Is there a gap in a four-state chain with the moves 01 ↔ 10, 03 ↔ 12 and 23 ↔ 31?

Each site of an infinite chain has the states |0⟩, |1⟩, |2⟩, |3⟩, and H = Σhᵢ, where hᵢ acts on 2 consecutive sites as P₁ + P₂ + P₃ + P₄, with orthogonal projectors on
P₁: |01⟩ − |10⟩
P₂: 2|03⟩ − 3|12⟩
P₃: 3|23⟩ − |31⟩
P₄: |02⟩
Bound Δ, the infimum of the positive spectrum over all finite defects and domain walls between zero-energy states.

Lower bounds on the levels εₘ are rounded down.

The moves conserve the count N(1) + N(2) + 2N(3). Up to period 3, the repeating patterns on which no term acts are 0, 1, 2, 3 and 132.

On 3 sites, h₁+h₂ splits the strings on which it acts into connected classes. Those with the lowest nonzero levels are:
001 010 100 (and 1 more with this spectrum): [[1,−1,0], [−1,2,−1], [0,−1,1]]/2, eigenvalues 0, 1/2, 3/2
002 (and 5 more with this spectrum): 1
003 012 102: [[8,−12,0], [−12,31,−13], [0,−13,39]]/26, characteristic polynomial (x − 1)(13x² − 26x + 2), eigenvalues (13 − √143)/13, 1, (13 + √143)/13
013 103 112: [[13,−13,0], [−13,21,−12], [0,−12,18]]/26, characteristic polynomial x(13x² − 26x + 11), eigenvalues 0, (13 − √26)/13, (13 + √26)/13
023 031 121: [[247,−39,0], [−39,53,−60], [0,−60,90]]/130, characteristic polynomial (x − 1)(130x² − 260x + 9), eigenvalues 0.0352, 1, 1.96
033 123 131: [[40,−60,0], [−60,207,−39], [0,−39,13]]/130, characteristic polynomial x(130x² − 260x + 49), eigenvalues 0, 0.211, 1.79
223 231 311: [[9,−3,0], [−3,10,−3], [0,−3,1]]/10, eigenvalues 0, 7/10, 13/10
230 301 310: [[9,0,−3], [0,5,−5], [−3,−5,6]]/10, characteristic polynomial x(20x² − 40x + 19), eigenvalues 0, (10 − √5)/10, (10 + √5)/10
232 303 312: [[117,0,−39], [0,40,−60], [−39,−60,103]]/130, characteristic polynomial x(130x² − 260x + 121), eigenvalues 0, 0.737, 1.26

Lower bounds. Let εₘ be the least nonzero level of m consecutive terms with open ends. Terms more than 1 apart commute, so their products are ≥ 0, and ‖h‖ ≤ 1. Squaring the block and adding its translates, as Knabe did, then gives Δ ≥ (mεₘ − 1)/(m − 1), which no length below makes positive. A semidefinite program also looks for a γ for which H² − γH splits into positive m-term pieces and positive distant products, so Δ ≥ γ.
m | largest matrix | εₘ ≥ | in the class of | unknowns in the program | γ | seconds
2 | 3 | 0.0352 | 023 | 4 | fails (≈ −0.42) | 0.02
3 | 6 | 0.0107 | 0232 | 45 | fails (≈ −0.045) | 0.07
4 | 10 | 0.00724 | 00332 | 352 | fails (≈ −0.014) | 0.3
5 | 20 | 0.00501 | 001332 | – | not run | 0.3

Upper bounds. H maps a finite defect in such patterns only to other shapes and positions of it, and any positive level among these is at least Δ (z is the Bloch phase per step, tried at ±1). A search of hundreds of defects for low levels gave these examples:
- …000 222… cannot move. On it H = 1.
- …222 3 111… only hops, in steps of 1. On it 10H = 10 − 3z − 3z⁻¹. At z = 1 this is 2/5.
- …000 1 000… only hops, in steps of 1. On it 2H = 2 − z − z⁻¹. Its rank is 0 at z = 1 but 1 at z = −1. So a band rises continuously from zero, as about 0.50 times the squared change in wave number.

Hence Δ = 0, and no block of any length could give a positive bound.